Certifying the spin gap of the dication of pentalene in the Hubbard model

The neutral parent is C₈H₆, with the SMILES C1=CC2=CC=CC2=C1. Its eight carbons, numbered in that order, have one π orbital each, and the nine bonds are 1–2–…–8, 1–8 and 3–7. The Hamiltonian is H = −t Σ hᵢⱼ + U Σ nᵢ↑nᵢ↓, where hᵢⱼ = Σσ (c†ᵢσ cⱼσ + h.c.) hops along a bond. Here t = 1 and U = 1, so energies are in units of t.

For six π electrons in this finite lattice model, E(S) is the lowest energy with total spin S. Which spin lies lowest, and by how much?

Bounds are rounded outwards (lower ones down, upper ones up). Gaps and percentages come from the rounded numbers.

The Hückel levels are −2.3429, −1.4142, −1, −0.4707, 0, 1.4142, 1.8136 and 2, so six free electrons close a shell below a gap of 0.5293. Atom by atom, the frontier orbitals are (0, 0.41, 0.41, 0.41, 0, −0.41, −0.41, −0.41) at −1 and (0.51, 0.12, −0.46, 0.12, 0.51, 0.12, −0.46, 0.12) at −0.4707.

S | multiplets | free electrons | E(S) ≤ (numerical eigenvector)
0 | 1,176 | −9.51 | −8.503
1 | 1,512 | −8.98 | −8.063
2 | 420 | −7.57 | −6.995
3 | 28 | −3.81 | −3.813

The trial states suggest Δ = E(1) − E(0) ≈ 0.440, but a positive lower bound on Δ needs a lower bound on E(1) above −8.503. We minimize ⟨H⟩ over moments for which ⟨A†B⟩ is a positive semidefinite matrix, and verify the dual solution in interval arithmetic. The sector enters as ⟨A†Z⟩ = 0 for Z = Σnᵢ − 6 and the total Sᶻ − S and S⁺, which annihilate a multiplet's top state. Moments are averaged over the four permutations of the atoms that preserve H. Rung 0 draws A and B from 1, cᵢσ, nᵢ, nᵢ↑nᵢ↓, cᵢ↑cᵢ↓ and the spins Sᵢ, and each later rung adds a family, all together with adjoints, spin-rotated images and i ↔ j.

rung | added | moments | seconds | E(0) ≥ | E(1) ≥ | Δ ≥ | Δ ≤
0 | – | 71 and 124 | 0.3 | −9.515 | −8.985 | −0.482 | 1.452
1 | nᵢ↓cᵢ↑ on the 8 atoms | 96 and 174 | 0.3 | −8.679 | −8.248 | 0.255 | 0.616
2 | Sᶻᵢcⱼ↑ + S⁻ᵢcⱼ↓ on the 9 bonds | 190 and 370 | 0.8 | −8.577 | −8.140 | 0.363 | 0.514
3 | Sᶻᵢcₖ↑ + S⁻ᵢcₖ↓ on the 12 pairs i, k two bonds apart | 389 and 828 | 4.0 | −8.536 | −8.111 | 0.392 | 0.473
4 | nᵢcⱼ↑ on the 9 bonds | 584 and 1236 | 11 | −8.532 | −8.101 | 0.402 | 0.469
5 | c†ᵢσ cⱼσ′ and cᵢσ cⱼσ′ on the 9 bonds | 665 and 1447 | 14 | −8.531 | −8.100 | 0.403 | 0.468
6 | c†ⱼ↓cᵢ↑cᵢ↓ on the 9 bonds | 900 and 1930 | 22 | −8.521 | −8.088 | 0.415 | 0.458

Rung 1 is the first to prove Δ > 0, and the last bracket is 9.8% as wide as the expected gap. For the other spins, rung 0 without the condition on S⁺ gives E(S) ≥ −7.571 for all S ≥ 2. So the ground state is a singlet, and these bounds put every other spin at least 0.415 higher. Here the sectors are small enough for verified Cholesky factorizations of H − E. With the numerical eigenvectors they give −8.5040 ≤ E(0) ≤ −8.5039 and −8.0639 ≤ E(1) ≤ −8.0638, so 0.4400 ≤ Δ ≤ 0.4402. The differences of each rung's two lower bounds, 0.431, 0.437, 0.425, 0.431, 0.431 and 0.433 from rung 1 on, are only estimates. At rung 6, a rotation-invariant mixture with only ⟨S²⟩ ≥ 2 has 900 moments and gives E(1) ≥ −8.468, a loss of 0.380. Keeping Sᶻ = 1 but dropping the condition on S⁺ gives −8.088, with no loss at these digits.

Some uncertified moments at rung 6, beside the symmetry-averaged trial states', are:

moment | S = 0, optimum | S = 0, trial | S = 1, optimum | S = 1, trial
⟨Sᶻ₁⟩ | 0.000 | 0.000 | 0.131 | 0.129
⟨Sᶻ₂⟩ | 0.000 | 0.000 | 0.091 | 0.087
⟨Sᶻ₃⟩ | 0.000 | 0.000 | 0.187 | 0.196
⟨h₁₂⟩ | 1.047 | 1.048 | 1.153 | 1.171
⟨h₂₃⟩ | 1.234 | 1.244 | 0.829 | 0.813
⟨h₃₇⟩ | 0.256 | 0.232 | 0.936 | 0.951
electrons per orbital at −1.4142 | 1.970 | 1.978 | 1.950 | 1.980
electrons per orbital at −1.0000 | 1.947 | 1.969 | 1.029 | 1.001
electrons per orbital at −0.4707 | 0.048 | 0.023 | 0.968 | 0.997
electrons per orbital at 0.0000 | 0.026 | 0.021 | 0.044 | 0.012

For other values of U the first rungs give these lower bounds on Δ.

U | E(0) ≤ | E(1) ≤ | difference | rung 1 | rung 2 | rung 3 | rung 4 | rung 5 | rung 6
2 | −7.708 | −7.325 | 0.383 | −0.121 | 0.167 | 0.233 | 0.255 | 0.257 | 0.286
4 | −6.606 | −6.297 | 0.309 | −0.733 | −0.155 | −0.058 | −0.008 | −0.003 | 0.042
8 | −5.500 | −5.281 | 0.219 | −1.385 | −0.502 | −0.377 | −0.278 | −0.272 | −0.214
16 | −4.736 | −4.635 | 0.101 | −1.832 | −0.743 | −0.588 | −0.433 | −0.427 | −0.352